Moment hierarchy for a compass–Γ-type model on the triangular kagome lattice, K = (−1, −1), Γ = 1

Spins 1/2 with Pauli matrices σ = (X, Y, Z) sit on the infinite triangular kagome lattice (a kagome lattice with a small triangle set into each triangle). Its 2D cell has nine sites (A1 to A3, B1 to B6), and B3(0,1) is B3 shifted by (0,1) cells. Each cell's 18 bonds form two symmetry classes:
class 1, K₁ = −1: x-bonds A1–B3(0,1), A1–B6(0,1), A2–B3, A2–B4, A3–B4(1,0), A3–B6(1,0); y-bonds A1–B1, A1–B2, A2–B1, A2–B5, A3–B2, A3–B5 (making a connected net)
class 2, K₂ = −1: z-bonds B1–B2, B1–B5, B2–B5, B3–B4, B3–B6, B4–B6 (making triangles)
H = Σ K σᵞᵢσᵞⱼ + Γ Σ (σᵅᵢσᵝⱼ + σᵝᵢσᵅⱼ) counts each bond once, with Γ = 1. Here γ is the bond's own axis, and α and β are the other two. Bound the ground-state energy per site, e.

Bounds and proved ranges are rounded outwards (lower ends down, upper ends up). Gaps and percentages come from the printed numbers.

Let k₁, k₂ be the means of ⟨σᵞσᵞ⟩ over each class and g₁, g₂ those of ⟨σᵅσᵝ + σᵝσᵅ⟩ over each class. Then e = −(4/3)k₁ − (2/3)k₂ + (4/3)g₁ + (2/3)g₂. A symmetry that permutes the bonds' axes permutes X, Y and Z with them, by a rotation that includes time reversal if the permutation is odd. One bond is diagonal in Bell states, with levels 1, 1, −3, 1. Term by term, e ≥ −2 × 3 = −6.0000.

Any state bounds e from above. These repeat a unit along the given cell vectors, perhaps with commuting or disjoint gates on top, so that interval arithmetic can evaluate them on the infinite lattice.
optimized unit | repeated by | e ≤
nine unentangled spins | (1,0) (0,1) | −2 + 10⁻⁶
nine spins with 18 commuting gates exp(−iθSᶻSᶻ), one a bond, in local axes | (1,0) (0,1) | −2.5624
one 15-site and one 12-site cluster | (1,0) (1,−3) | −2.5297
one 15-site and one 12-site cluster joined by two 4-site and two 3-site gates | (1,1) (1,−2) | −2.6269

The matrix ⟨P†Q⟩ over any list of operators is positive semidefinite in every state. A ground state averaged over symmetries keeps its energy, so entries can be equated under translations and 12 point operations, and many vanish or coincide by spin symmetries and time reversal. Optimizing over the remaining entries, or moments, is a semidefinite program, whose dual certificate is verified in interval arithmetic. Lists are centred on A1 and B1, with 1 included, and reach is the sum of an operator's sites' distances from the centre, in bonds. For example, with A1, B3(0,1), B1, B6(0,1) as sites 0 to 3, the matrix's real part includes
P \ Q | X₀ | X₁ | X₃ | iZ₀Z₁ | iZ₀Z₃
X₀ | 1 | k₁ | k₁ | ⟨Y₀Z₁⟩ | ⟨Y₀Z₁⟩
X₁ | k₁ | 1 | ⟨X₁X₃⟩ | ⟨Z₀Y₁⟩ | 0
X₃ | k₁ | ⟨X₁X₃⟩ | 1 | 0 | ⟨Z₀Y₁⟩
iZ₀Z₁ | ⟨Y₀Z₁⟩ | ⟨Z₀Y₁⟩ | 0 | 1 | k₂
iZ₀Z₃ | ⟨Y₀Z₁⟩ | 0 | ⟨Z₀Y₁⟩ | k₂ | 1

rung | operators added (how many at each centre) | moments | e ≥ | relative gap to −2.6269 | uncertified k₁, k₂, g₁, g₂ | seconds
1 | X, Y, Z to reach 1 (15+15); H's own bond strings to reach 1 (12+12) | 42 | −2.9812 | 13% | 0.50, 0.57, −1.00, −0.90 | <0.1
2 | X, Y, Z to reach 3 (57+54); H's own bond strings to reach 2 (18+21) | 293 | −2.9778 | 13% | 0.51, 0.56, −1.00, −0.90 | 0.1
3 | other Pauli strings on bonds to reach 1 (24+24) | 359 | −2.8113 | 7.0% | 0.46, 0.55, −0.95, −0.86 | 0.2
4 | products of spins two steps apart to reach 2 (90+72) | 1390 | −2.7791 | 5.8% | 0.45, 0.55, −0.94, −0.84 | 1
5 | X, Y, Z to reach 6 (207+198); H's own bond strings to reach 3 (42+39); other Pauli strings on bonds to reach 4 (108+90); products of spins two steps apart to reach 3 (126+126) | 6893 | −2.7399 | 4.3% | 0.43, 0.55, −0.93, −0.84 | 68

Starting from rung 4's −2.7791, each group of operators is either dropped or extended by one shell, and the extensions' gains were used to choose rung 5:
operators | e ≥ if dropped | next reach (how many) | moments | e ≥ if extended
X, Y, Z | −2.8084 | 4 (93+87) | 1567 | −2.7700
H's own bond strings | −2.7944 | 3 (42+39) | 1813 | −2.7739
other Pauli strings on bonds | −2.8325 | 2 (36+42) | 1624 | −2.7661
products of spins two steps apart | −2.8113 | 3 (126+126) | 2497 | −2.7702
Dropping other Pauli strings on bonds costs most, 0.0534 or 35% of that rung's gap. Of the extensions that were run, that of other Pauli strings on bonds gains most, 0.013 or 8.5% of that rung's gap.

Rung 5 raises the −6.0000 found by hand to −2.7399, with a separate certificate that isn't printed. So −2.7399 ≤ e ≤ −2.6269, which is 0.6269 to 0.7399 below the unentangled state's −2. Diagonalizing 9 sites with periods (1,0) (0,1) gives an uncertified −2.6932. Minimizing and maximizing a mean under rung 4 and e ≤ −2.6269 bounds it too.
symmetry-averaged mean | rung 5, uncertified | best trial state | proved range
k₁ | 0.433 | 0.408 | 0.259 to 0.575
k₂ | 0.548 | 0.526 | 0.269 to 0.798
g₁ | −0.925 | −0.872 | not run
g₂ | −0.844 | −0.854 | −1.091 to −0.440

At other values of Γ, rung 4 and a state with commuting gates, its repeating unit and angles chosen afresh for each row, give these bounds, beside the rung's uncertified means:
Γ | e ≥ | e ≤ | relative gap | k₁ | k₂ | g₁ | g₂
0.25 | −1.5099 | −1.4041 | 7.5% | 0.55 | 0.63 | −0.81 | −0.56
0.5 | −1.9027 | −1.7508 | 8.7% | 0.50 | 0.61 | −0.88 | −0.73
0.75 | −2.3317 | −2.1474 | 8.6% | 0.47 | 0.58 | −0.92 | −0.80
1.25 | −3.2376 | −2.9951 | 8.1% | 0.43 | 0.53 | −0.95 | −0.87
1.5 | −3.7034 | −3.4380 | 7.7% | 0.41 | 0.51 | −0.96 | −0.89
2 | −4.6498 | −4.3454 | 7.0% | 0.39 | 0.47 | −0.98 | −0.91